Magnetization curves of an Ising model on the breathing pyrochlore lattice, with J₁, J₂, J₃ and J₄′

The infinite breathing pyrochlore lattice has sites (0,0,0), (2,2,0), (2,0,2), (0,2,2), repeated with periods (5,5,0), (5,0,5) and (0,5,5), with metric R² = x² + y² + z². Each site has a spin σ = ±1, and H = Σ J σᵢσⱼ, counting each pair once, with couplings labelled by symmetry class.

class | R² | example | pairs per site
1 | 8 | (0,0,0) to (2,2,0) | 3/2
2 | 18 | (−3,−3,0) to (0,0,0) | 3/2
3 | 38 | (0,0,0) to (5,−3,2) | 6
4′ | 50 | (0,0,0) to (5,5,0) | 3

Bound the least energy per site E₀ at each magnetization M from 0 to 1/2, for (J₁, J₂, J₃, J₄′) = (3, 1, 1, 1).

With spatial averages M = ⟨σ⟩ and C = ⟨σᵢσⱼ⟩, the energy per site is E = (3/2)J₁C₁ + (3/2)J₂C₂ + 6J₃C₃ + 3J₄′C₄′. An inequality that holds in every state of a small cluster can be averaged over all the cluster's symmetry images. That makes it a linear constraint on these moments in any configuration, periodic or not. Below, a, b, c, … are the values on a cluster's sites, in order, and brackets give the classes of their pairs. Coexisting domains of two structures attain the chord between their points (M, E). Kanamori's method proves a chord to be E₀ by writing E minus the chord as a sum of nonnegative terms.

For (3, 1, 1, 1), E = (9/2)C₁ + (3/2)C₂ + 6C₃ + 3C₄′. A search of periodic cells suggests these structures, with moments (M, C₁, C₂, C₃, C₄′):
I: σ = −1 only where y ≡ 0, 7 mod 10 (8-site cell); (0, −1/3, 1, −1/3, −1/3); E = −3
II: σ = −1 only at (2,0,−8), (−3,0,−3), (0,7,−3), (2,−8,0), (−3,−3,0), (0,0,0), (−3,7,0), (−8,0,2), (0,2,2), (0,5,5), (0,−3,7), (0,0,10), with periods (10,−5,5), (5,10,−5), (−5,5,10) (28-site cell); (1/7, −1/7, 3/7, −2/7, −3/7); E = −3
III: σ = −1 only where z ≡ 0, 7 mod 15 (12-site cell); (1/3, 1/9, 1/9, −1/3, 1/9); E = −1
IV: σ = −1 only at (0,−3,−3), (−3,0,−3), (−3,−3,0), (0,0,0), with periods (10,0,0), (0,10,0), (0,0,10) (16-site cell); (1/2, 0, 1, 0, 0); E = 3/2

On the 5-site cluster a (5,2,−3), b (0,0,0), c (5,5,0), d (2,0,2), e (0,2,2) [bd, be, de in class 1; ac in 2; ab, ad, cd, ce in 3; ae, bc in 4′], ⟨(a+b+c+d+e)²⟩ = 5 + 6C₁ + 2C₂ + 8C₃ + 4C₄′ ≥ 1, as the sum is odd, so L₁ = 2 + 3C₁ + C₂ + 4C₃ + 2C₄′ ≥ 0.
Chord I–II is exact, as E + 3 = (3/2)L₁ ≥ 0.
On the tetrahedron a (0,0,0), b (5,5,0), c (2,0,2), d (0,2,2) [ac, ad, cd in 1; bc, bd in 3; ab in 4′], ⟨(a+b+c+d−1)²⟩ = 5 − 8M + 6C₁ + 4C₃ + 2C₄′ ≥ 1, so L₂ = 2 − 4M + 3C₁ + 2C₃ + C₄′ ≥ 0.
On a (0,−3,−3), b (−3,0,−3), c (−3,−3,0), d (2,2,0), e (2,0,2), f (0,2,2) [de, df, ef in 1; ab, ac, bc in 2; ad, ae, bd, bf, ce, cf in 3; af, be, cd in 4′], ⟨(a+b+c+d+e+f−1)²⟩ = 7 − 12M + 6C₁ + 6C₂ + 12C₃ + 6C₄′ ≥ 1, so L₃ = 1 − 2M + C₁ + C₂ + 2C₃ + C₄′ ≥ 0.
On a (0,−3,−3), b (−3,0,−3), c (−5,−5,0), d (−3,−3,0), e (0,0,0), f (2,2,0), g (−3,−5,2), k (−5,−3,2), l (2,0,2), m (0,2,2), add these lines, whose means follow the arrows:
  −6(a + b + c + d + e + f + g + k + l + m) → −60M
  4(cg + ck + fl + fm + gk + lm) + cd + dg + dk + ef + el + em → 30C₁
  2(ab + ad + ae + bd + be + de) → 12C₂
  3(dl + dm + eg + ek) + 2(ac + af + ag + al + bc + bf + bk + bm) → 28C₃
  3(ce + df) + 2(ak + am + bg + bl) → 14C₄′
Over 2¹⁰ states the least sum is −24, so L₄ = 12 − 30M + 15C₁ + 6C₂ + 14C₃ + 7C₄′ ≥ 0.
On a (0,−3,−3), b (−3,0,−3), c (5,2,−3), d (2,5,−3), e (−3,−3,0), f (0,0,0), g (2,2,0), k (5,5,0), l (5,−3,2), m (2,0,2), o (0,2,2), p (−3,5,2), r (2,−3,5), s (5,0,5), t (−3,2,5), u (0,5,5), add:
  −3(a + b + c + d + e + k + l + p + r + s + t + u) − 9(f + g + m + o) → −72M
  2(fg + fm + fo + gm + go + mo) → 12C₁
  ab + ae + be + cd + ck + dk + lr + ls + pt + pu + rs + tu − (af + bf + cg + dg + ef + gk + lm + mr + ms + op + ot + ou) → 0, in class 2
  2(ag + am + bg + bo + cf + cm + df + do + em + eo + fl + fp + fr + ft + gl + gp + gs + gu + km + ko + mt + mu + or + os) → 48C₃
  2(ao + bm + co + dm + eg + fk + fs + fu + gr + gt + lo + mp) → 24C₄′
Over 2¹⁶ states the least sum is −36, so L₅ = 3 − 6M + C₁ + 4C₃ + 2C₄′ ≥ 0.
Chord II–III is not proved: E − ((21/2)M − 273/58) = (33/116)L₂ + (12/29)L₃ + (21/116)L₄ + (15/29)L₅ ≥ 0 falls 6/29 short.
On the sites of L₁, ⟨(a+b+c+d+e−2)²⟩ = 9 − 20M + 6C₁ + 2C₂ + 8C₃ + 4C₄′ ≥ 1, so L₆ = 4 − 10M + 3C₁ + C₂ + 4C₃ + 2C₄′ ≥ 0.
Chord III–IV is exact, as E − (15M − 6) = (3/2)L₆ ≥ 0.

A linear program at fixed M also bounds E₀, starting from the range that the one-site moment leaves each term alone (Fréchet's inequalities). The table gives its bound at the M of I, II, III and IV as larger clusters are admitted, and the worst gap there, relative to the 162/49 by which II beats a random arrangement with the same M, which has E = 15/49.

M | 0 | 1/7 | 1/3 | 1/2 | gap
each term alone (Fréchet) | −15 | −75/7 | −5 | 0 | 363%
plus L on ≤ 4 sites | −9 | −45/7 | −3 | 0 | 181%
plus L on ≤ 5 sites | −3 | −3 | −1 | 3/2 | 0
plus L on ≤ 6 sites | −3 | −3 | −1 | 3/2 | 0
plus L on ≤ 10 sites | −3 | −3 | −1 | 3/2 | 0
plus L on ≤ 16 sites | −3 | −3 | −1 | 3/2 | 0

The searches whose results were kept took 1 s.